Bounds from closed walks for the Hubbard model on a chain with four-rings, hexagons and five sites per cell at n = 1

Spin-½ electrons move on an infinite one-dimensional lattice with sites A, B, C, D and E in each cell. Each cell's bonds, with the far end's cell offset in brackets, are of three types:
  α: A–D, A–D(1), with t = 1
  β: D–E, with t = 1
  γ: B–E, C–E, C–E(1), E–B(1), with t = 2
Coordination numbers are 2 for A, B and C, 3 for D, and 5 for E.

  H = −Σ_bonds t T_ij + Σ_sites U d_i,

with T_ij = Σ_σ (c†_iσ c_jσ + h.c.), n_i = n_i↑ + n_i↓ and d_i = n_i↑ n_i↓. Here U = 10. There is n = 1 electron per site, and e is the ground-state energy per site. What do closed walks prove about e and ⟨d⟩?

Bounds are rounded outwards (lower ones down, upper ones up). Gaps come from the printed bounds, as does the percentage after “at least”, which is rounded down.

The Langer–Mattis bound. The lattice is bipartite, with A and E on one side and B, C and D on the other, so averaging over particle–hole conjugation makes every ⟨n_iσ⟩ = ½. Then b_iσ = (2n_i,−σ − 1)c_iσ has {b, b†} = 1 and ⟨{c, b†}⟩ = 0, so c and b obey Pauli's principle as two orbitals would. Since d = (c†b + b†c)/4 + n_σ/2, H is quadratic in them apart from U/4 per site, and a level ε of the hopping matrix gives the block [[ε, 1.25], [1.25, 0]] for each spin. Filling the negative levels gives
  e ≥ 2.5 − avg √(ε² + 6.25),
where avg is the mean over that matrix's spectrum. The Fermi sea in a staggered magnetic field ±Δ has ⟨d_i⟩ = ¼ − m_i², m_i being its staggered shift of ⟨n_i↑⟩. With |U|m² ≥ 2Δm − Δ²/|U|,
  e ≤ 2.5 + Δ²/10 − avg √(ε² + Δ²).

At wave number k the levels solve ε⁵ − (19 + 18 cos k)ε³ + (48 + 64 cos k + 16 cos 2k)ε = 0. Let w count the walks of j steps to each site, weighted by the product of their t. Then Σw², averaged over the start, is M_2j = avg ε^2j.
  From A, by j:
    1: 1 on D, D(1). Σw² = 2.
    2: 2 on A; 1 on A(−1), E, A(1), E(1). Σw² = 8.
    3: 4 on C, D, B(1), D(1); 2 on C(−1), B, C(1), B(2); 1 on D(−1), D(2). Σw² = 82.
    4: 28 on E, E(1); 9 on E(−1), E(2); 8 on A; 5 on A(−1), A(1); 1 on A(−2), A(2). Σw² = 1846.
    5: 112 on C, B(1); 74 on C(−1), B, C(1), B(2); 41 on D, D(1); 18 on C(−2), B(−1), C(2), B(3); 15 on D(−1), D(2); 1 on D(−2), D(3). Σw² = 52102.
  From B (and likewise C), by j:
    1: 2 on E(−1), E. Σw² = 8.
    2: 8 on C(−1), B; 4 on C(−2), B(−1), C, B(1); 2 on D(−1), D. Σw² = 200.
    3: 50 on E(−1), E; 16 on E(−2), E(1); 4 on A(−1); 2 on A(−2), A. Σw² = 5536.
    4: 200 on C(−1), B; 132 on C(−2), B(−1), C, B(1); 56 on D(−1), D; 32 on C(−3), B(−2), C(1), B(2); 18 on D(−2), D(1). Σw² = 160712.
    5: 1384 on E(−1), E; 674 on E(−2), E(1); 128 on E(−3), E(2); 112 on A(−1); 74 on A(−2), A; 18 on A(−3), A(1). Σw² = 4796376.
  From D, by j:
    1: 1 on A(−1), A, E. Σw² = 3.
    2: 3 on D; 2 on C(−1), B, C, B(1); 1 on D(−1), D(1). Σw² = 27.
    3: 19 on E; 9 on E(−1), E(1); 4 on A(−1), A; 1 on A(−2), A(1). Σw² = 557.
    4: 56 on C(−1), B, C, B(1); 27 on D; 18 on C(−2), B(−1), C(1), B(2); 14 on D(−1), D(1); 1 on D(−2), D(2). Σw² = 14963.
    5: 475 on E; 310 on E(−1), E(1); 73 on E(−2), E(2); 41 on A(−1), A; 15 on A(−2), A(1); 1 on A(−3), A(2). Σw² = 432297.
  From E, by j:
    1: 2 on C(−1), B, C, B(1); 1 on D. Σw² = 17.
    2: 17 on E; 8 on E(−1), E(1); 1 on A(−1), A. Σw² = 419.
    3: 50 on C(−1), B, C, B(1); 19 on D; 16 on C(−2), B(−1), C(1), B(2); 9 on D(−1), D(1). Σw² = 11547.
    4: 419 on E; 273 on E(−1), E(1); 64 on E(−2), E(2); 28 on A(−1), A; 9 on A(−2), A(1). Σw² = 334541.
    5: 1384 on C(−1), B, C, B(1); 674 on C(−2), B(−1), C(1), B(2); 475 on D; 310 on D(−1), D(1); 128 on C(−3), B(−2), C(2), B(3); 73 on D(−2), D(2). Σw² = 9972947.
Carried on to j = 6, this gives M_2 = (2 + 2 × 8 + 3 + 17)/5 = 7.6, M_4 = (8 + 2 × 200 + 27 + 419)/5 = 170.8, M_6 = (82 + 2 × 5536 + 557 + 11547)/5 = 4651.6, M_8 = (1846 + 2 × 160712 + 14963 + 334541)/5 = 134554.8, M_10 = 4010019.6 and M_12 ≈ 121760000. Numbers marked ≈ are rounded from exact fractions, which the later steps use.

In x = ε², the square root has negative even derivatives and positive odd ones. So Gauss's quadrature overestimates its mean, and Radau's, with an extra node at x = 0, underestimates it.
  One Gauss node, at M_2: e ≥ 2.5 − √(7.6 + 6.25) ≥ −1.2216.
  One Radau node, at M_4/M_2 = 427/19 with weight M_2²/M_4 = 722/2135, and Δ = 4.5: 2.5 + 2.025 − (1413/2135) × 4.5 − (722/2135)√(427/19 + 20.25) gives e ≤ −0.6636.
More nodes are zeros of the orthogonal polynomials P_(j+1) = εP_j − a_j P_(j−1), with a_j = 7.6, 1413/95, 410/57, 46664/6437, ≈9.3168, ≈8.4954. An equation with ≈ has rounded coefficients, and the nodes solve the exact one. Each sum is of weight × square root, and its bound is certified from unrounded values.
  Gauss, to M_6: 3x² − 89x + 164 = 0 at 1.97405 and 27.69261; 0.78125 × 2.86776 + 0.21875 × 5.82603 ≈ 3.51488, so e ≥ −1.0149.
  Radau, to M_8, Δ = 4.4: x² − 36.916x + 217.59 ≈ 0 at 7.362426 and 29.553581; 0.495548 × 4.400000 + 0.329337 × 5.169374 + 0.175115 × 6.993824 ≈ 5.107601, so e ≤ −0.6716.
  Gauss, to M_10: x³ − 46.233x² + 493.98x − 509.32 ≈ 0 at 1.15219, 14.41488 and 30.66573; 0.69037 × 2.72070 + 0.16556 × 4.54586 + 0.14407 × 6.07583 ≈ 3.50625, so e ≥ −1.0063.
  Radau, to M_12, Δ = 4.4: x³ − 54.728x² + 807.6x − 2357.8 ≈ 0 at 3.85623, 19.47256 and 31.39944; 0.38850 × 4.40000 + 0.36747 × 4.81832 + 0.12403 × 6.23158 + 0.12000 × 7.12457 ≈ 5.10784, so e ≤ −0.6718.
Walks of 16 steps give −1.0053 ≤ e ≤ −0.6718, and of 24 or 32 steps give −1.0051 ≤ e ≤ −0.6718, in <0.1 s. By Radau's rule the lower formula is at most −1.0050.

Anderson's bound instead spreads one cell of H − μN over equivalent terms of an operator h on the sites A0 C0 D0 E0 B1 E1, numbered from 1, and takes its lowest level over all particle numbers. Sites are named by position, so B1 is site B of cell 1. The best weights, at μ = 5, round to
  h = −2 T_13 − T_34 − 4.66(T_24 + T_45)/2 − 3.34(T_26 + T_56)/2 + 10 d_1 + 20(d_2 + d_5)/2 + 10 d_3 + 8.98 d_4 + 1.02 d_6 − 5 n_1 − 10(n_2 + n_5)/2 − 5 n_3 − 4.49 n_4 − 0.51 n_6.
With 0, 1, 2, … electrons the lowest levels are about 0.00, −8.61, −16.03, −22.48, −26.92, −29.87, −30.878, −29.87, −26.92, −22.48, −16.03, −8.61, 0.00. The proved minimum gives e ≥ [−30.8781 + 5 × 5]/5 ≥ −1.1757.
Below, U varies, and the best bounds' gap is relative to |upper bound|.
U | Langer–Mattis | cluster | upper bound | gap
2.5 | −1.6241 | −1.9909 | −1.4661 | 11%
5 | −1.3534 | −1.6376 | −1.0788 | 25%
10 | −1.0051 | −1.1757 | −0.6718 | 50%
20 | −0.6448 | −0.7218 | −0.3667 | 76%
40 | −0.3612 | −0.3919 | −0.1882 | 92%
The cluster is better in no row. At large U the two formulas tend to −15.2/|U| and −7.6/|U|.

At U = 10, a matrix-product state of bond dimension 100 improves the upper bound to −0.7743, so at least 30% of the gap between the two 32-step bounds lies on the upper side. Thus −1.0051 ≤ e ≤ −0.7743. The lower bound comes from walks of 32 steps, by a separate certificate that is not shown. Since e is concave in U with slope ⟨d⟩, the chord to U = 40 gives ⟨d⟩ ≥ (−0.3612 + 0.7743)/30 ≥ 0.013, and that to U = 2.5 gives ⟨d⟩ ≤ (−0.7743 + 1.6241)/7.5 ≤ 0.114. Uncertified, the lower formula's slope is 0.053, and the best trial state has 0.056.